Density-matrix bounds for H₃SiSeH as the orbital space grows

The model geometry is Cs, with these bond lengths in Å: Si–Se 2.29; Si–H1, Si–H3 1.49; Si–H2 1.49; Se–H4 1.47. Angles: H2–Si–Se 105°, H1–Si–Se 112°, H4–Se–Si 93°. Dihedrals: H1–Si–Se–H4 61°, H2–Si–Se–H4 180°. H(M) is the Coulomb Hamiltonian of 10 electrons in the 5 highest filled orbitals of restricted Hartree–Fock/def2-SVP and the first M − 5 of their MP2 natural virtual orbitals, with 21 inner orbitals (16 a′, 5 a″) kept full. This finite model is defined by its integrals in double precision, and its lower bounds say nothing about the continuum.

Orbitals (Cs labels; main atomic weights; outer means beyond the valence shells):
1 (a′): σ(Se–H4); Se 4p 35%, Si 3p 22%, H4 1s 19%
2 (a″): σ(Si–H1, Si–H3); H1/H3 1s 54%, Si 3p 41%
3 (a′): σ(Si–H2); H2 1s 34%, Si 3p 26%, Se 4p 16%
4 (a′): σ(Si–Se); Se 4p 66%, Si 3p 19%
5 (a″): Se 4p
6 (a′): σ*(Si–Se, Se–H4); Se 4p 41%, H4 1s 29%, non-valence 14%
7 (a′), 8 (a″), 9 (a′): partly outer
10 (a″): outer Se d
11 (a′): σ*(Si–H); Si 3s 29%, H1/H3 1s 28%, Si 3p 19%

E(M) is its lowest singlet eigenvalue, in millihartree (mEh) from the Hartree–Fock determinant Φ, at −2690.7336 hartree. How tight are the lower bounds at M = 6, 7, 8, 9, 10 and 11, and does a bound for one space hold in the next?

Energy bounds are rounded outwards (lower ones down, upper ones up), and the tabulated MP2, CCSD and CCSD(T) energies towards E. The gaps and percentages that follow come from the printed numbers, and are rounded up where marked ≤.

⟨H⟩ is linear in the one- and two-electron density matrices (the moments), so its minimum under conditions that every state obeys is a lower bound, here certified in interval arithmetic. The minimizing moments are called the optimum. With annihilators a, occupations n = a†a and their total N, ⟨B†B⟩ ≥ 0 for any linear combination B of monomials aa (D), a†a† (Q) or a†a (G). For aaa (T1) or a†aa (T2), the three-electron terms cancel in ⟨B†B + BB†⟩ ≥ 0. The moments are spin-invariant, and obey the sum rules ⟨X(N − 10)⟩ = ⟨XS_z⟩ = 0 for X = 1 or a†a.

The MP2 occupations of orbitals 6 to 11 are 0.022, 0.017, 0.016, 0.013, 0.011, 0.0074. Full CI gives the trial states Ψ, which are numerically exact.
M | determinants | totally symmetric singlet functions | distinct moments | E ≤
6 | C(6,5)² = 36 | 13 | 204 | −10.7072
7 | C(7,5)² = 441 | 106 | 365 | −23.1644
8 | C(8,5)² = 3,136 | 606 | 583 | −37.9951
9 | C(9,5)² = 15,876 | 2,688 | 918 | −50.15
10 | C(10,5)² = 63,504 | 9,772 | 1,358 | −66.58
11 | C(11,5)² = 213,444 | 30,632 | 1,969 | −74.63

Lower bounds, each with its gap over the correlation energy −E(M) and its seconds (– was not run):
M | DQ | DQG | DQG+T1 | DQG+T1+T2
6 | −10.7073 (≤ 0.00094%, 0.05) | −10.7073 (≤ 0.00094%, 0.1) | −10.7073 (≤ 0.00094%, 0.2) | −10.7073 (≤ 0.00094%, 0.7)
7 | −41.78 (80%, 0.1) | −24.006 (3.6%, 0.2) | −23.3260 (0.70%, 0.4) | −23.1656 (0.0052%, 3.3)
8 | −139.9 (268%, 0.3) | −43.78 (15%, 0.5) | −39.063 (2.8%, 1.1) | −38.0624 (0.18%, 7.1)
9 | −255 (408%, 0.7) | −61.03 (22%, 1.0) | −53.16 (6.0%, 3.6) | –
10 | −392 (489%, 1.6) | −79.23 (19%, 2.6) | −71.88 (8.0%, 9.2) | –
11 | −529 (609%, 5.0) | −94.34 (26%, 6.0) | −82.48 (11%, 17) | –
At M = 6 there are only two holes, for which Q is exact.

At M = 7 (moments are uncertified), the DQG optimum violates T1, for example on orbitals 4 [σ(Si–Se)], 5 [Se 4p], 6 [σ*(Si–Se, Se–H4)] and 7 [partly outer]. Take B₁ = a₅↑a₄↓a₄↑, B₂ = a₇↓a₇↑a₅↑ and B₃ = a₇↓a₆↑a₅↑ (braces are anticommutators).
rounded mean of | Ψ | DQG
{B₁†, B₁} = n₄↑n₄↓n₅↑ + (1−n₄↑)(1−n₄↓)(1−n₅↑) = 1 − n₄↑ − n₄↓ − n₅↑ + n₄↑n₄↓ + n₄↑n₅↑ + n₄↓n₅↑ | 0.9865 | 0.9906
{B₂†, B₂} = n₅↑n₇↑n₇↓ + (1−n₅↑)(1−n₇↑)(1−n₇↓) | 0.0025 | 0.0039
{B₃†, B₃} = n₅↑n₆↑n₇↓ + (1−n₅↑)(1−n₆↑)(1−n₇↓) | 0.0025 | 0.0008
{B₁†, B₂} = [n₅↑ + (1−n₅↑)]a†₄↑a†₄↓a₇↓a₇↑ = a†₄↑a†₄↓a₇↓a₇↑ | −0.0420 | −0.0491
{B₁†, B₃} = [n₅↑ + (1−n₅↑)]a†₄↑a†₄↓a₇↓a₆↑ = a†₄↑a†₄↓a₇↓a₆↑ | 0.0318 | 0.0301
{B₂†, B₃} = [n₅↑n₇↓ − (1−n₅↑)(1−n₇↓)]a†₇↑a₆↑ = −(1 − n₅↑ − n₇↓)a†₇↑a₆↑ | −0.0008 | 0.0001
For B = B₁ + 7B₂ − 12B₃, the last column gives ⟨B†B + BB†⟩ = 0.9906 + 49×0.0039 + 144×0.0008 − 14×0.0491 − 24×0.0301 − 168×0.0001 = −0.1297, against 0.2522 in Ψ. Alone, this 3×3 block gives E ≥ −23.933, closing 8.7% of the gap.

At M = 7, the DQG optimum violates T2, for example on orbitals 4 [σ(Si–Se)], 6 [σ*(Si–Se, Se–H4)] and 7 [partly outer]. Take B₁ = a†₆↓a₇↑a₄↑ and B₂ = a†₇↓a₇↑a₄↑.
rounded mean of | Ψ | DQG
{B₁†, B₁} = n₄↑(1−n₆↓)n₇↑ + (1−n₄↑)n₆↓(1−n₇↑) = n₆↓ − n₄↑n₆↓ + n₄↑n₇↑ − n₆↓n₇↑ | 0.0081 | 0.0055
{B₂†, B₂} = n₄↑n₇↑(1−n₇↓) + (1−n₄↑)(1−n₇↑)n₇↓ | 0.0022 | 0.0000
{B₁†, B₂} = −[n₄↑n₇↑ − (1−n₄↑)(1−n₇↑)]a†₇↓a₆↓ = (1 − n₄↑ − n₇↑)a†₇↓a₆↓ | −0.0029 | −0.0026
In the last column B₂ has a mean square of about zero, which by Cauchy–Schwarz leaves no room for such a cross term. For B = B₁ + 2B₂, ⟨B†B + BB†⟩ = 0.0055 + 4×0.0000 − 4×0.0026 = −0.0049, against 0.0053 in Ψ. Alone, this 2×2 block gives E ≥ −23.908, closing 12% of the gap.

At M = 8, the DQG optimum violates T1, for example on orbitals 5 [Se 4p] and 7, 8 [partly outer]. For B = a₈↑a₇↑a₅↑, {B†, B} = n₅↑n₇↑n₈↑ + (1−n₅↑)(1−n₇↑)(1−n₈↑) = 1 − n₅↑ − n₇↑ − n₈↑ + n₅↑n₇↑ + n₅↑n₈↑ + n₇↑n₈↑ has the mean 0.001 in Ψ, but −0.002 in that optimum. Alone, this inequality gives E ≥ −43.46, closing 5.5% of the gap.

At M = 8, the DQG optimum violates T2, for example on orbitals 4 [σ(Si–Se)], 5 [Se 4p] and 7, 8 [partly outer]. Take B₁ = a†₇↓a₈↑a₇↑ and B₂ = a†₄↓a₇↑a₅↑.
rounded mean of | Ψ | DQG
{B₁†, B₁} = n₇↑(1−n₇↓)n₈↑ + (1−n₇↑)n₇↓(1−n₈↑) = n₇↓ − n₇↑n₇↓ + n₇↑n₈↑ − n₇↓n₈↑ | 0.0056 | 0.0051
{B₂†, B₂} = (1−n₄↓)n₅↑n₇↑ + n₄↓(1−n₅↑)(1−n₇↑) | 0.0052 | 0.0012
{B₁†, B₂} = −[n₇↑ + (1−n₇↑)]a†₄↓a†₈↑a₇↓a₅↑ = −a†₄↓a†₈↑a₇↓a₅↑ | 0.0040 | 0.0049
In the last column the cross term's size exceeds the Cauchy–Schwarz limit √(0.0051×0.0012) = 0.0025. For B = B₁ − B₂, ⟨B†B + BB†⟩ = 0.0051 + 0.0012 − 2×0.0049 = −0.0035, against 0.0028 in Ψ. Alone, this 2×2 block gives E ≥ −43.42, closing 6.2% of the gap.

The best bounds enclose the fall in E at each step. The last two columns name the first trial state that lies below the smaller space's lower bound.
step | at least | at most | undercuts DQG | undercuts DQ
6 → 7 | −10.7073 − (−23.1644) = 12.4571 | −10.7072 − (−23.1656) = 12.4584 | M = 7 | M = 7
7 → 8 | −23.1656 − (−37.9951) = 14.8295 | −23.1644 − (−38.0624) = 14.898 | M = 8 | M = 9
8 → 9 | −38.0624 − (−50.15) = 12.0876 | −37.9951 − (−53.16) = 15.1649 | M = 9 | none here
9 → 10 | −53.16 − (−66.58) = 13.42 | −50.15 − (−71.88) = 21.73 | M = 10 | none here
10 → 11 | −71.88 − (−74.63) = 2.75 | −66.58 − (−82.48) = 15.9 | none here | none here
So a bound does not carry over: the best one for M = 6, 7, 8, 9 or 10 is provably false in the next space.

Floating-point approximations, and the side of E(M) on which the bounds put them:
M | MP2 | CCSD | CCSD(T)
6 | −7.1 above | −10.7072 undecided | −10.7072 undecided
7 | −15.3 above | −23.1481 above | −23.1584 above
8 | −28.2 above | −37.899 above | −37.951 above
9 | −39.8 above | −49.93 above | −50.07 above
10 | −56.0 above | −66.21 above | −66.42 above
11 | −61.8 above | −74.17 above | −74.44 above
With all 44 virtual orbitals, MP2 gives −145.7.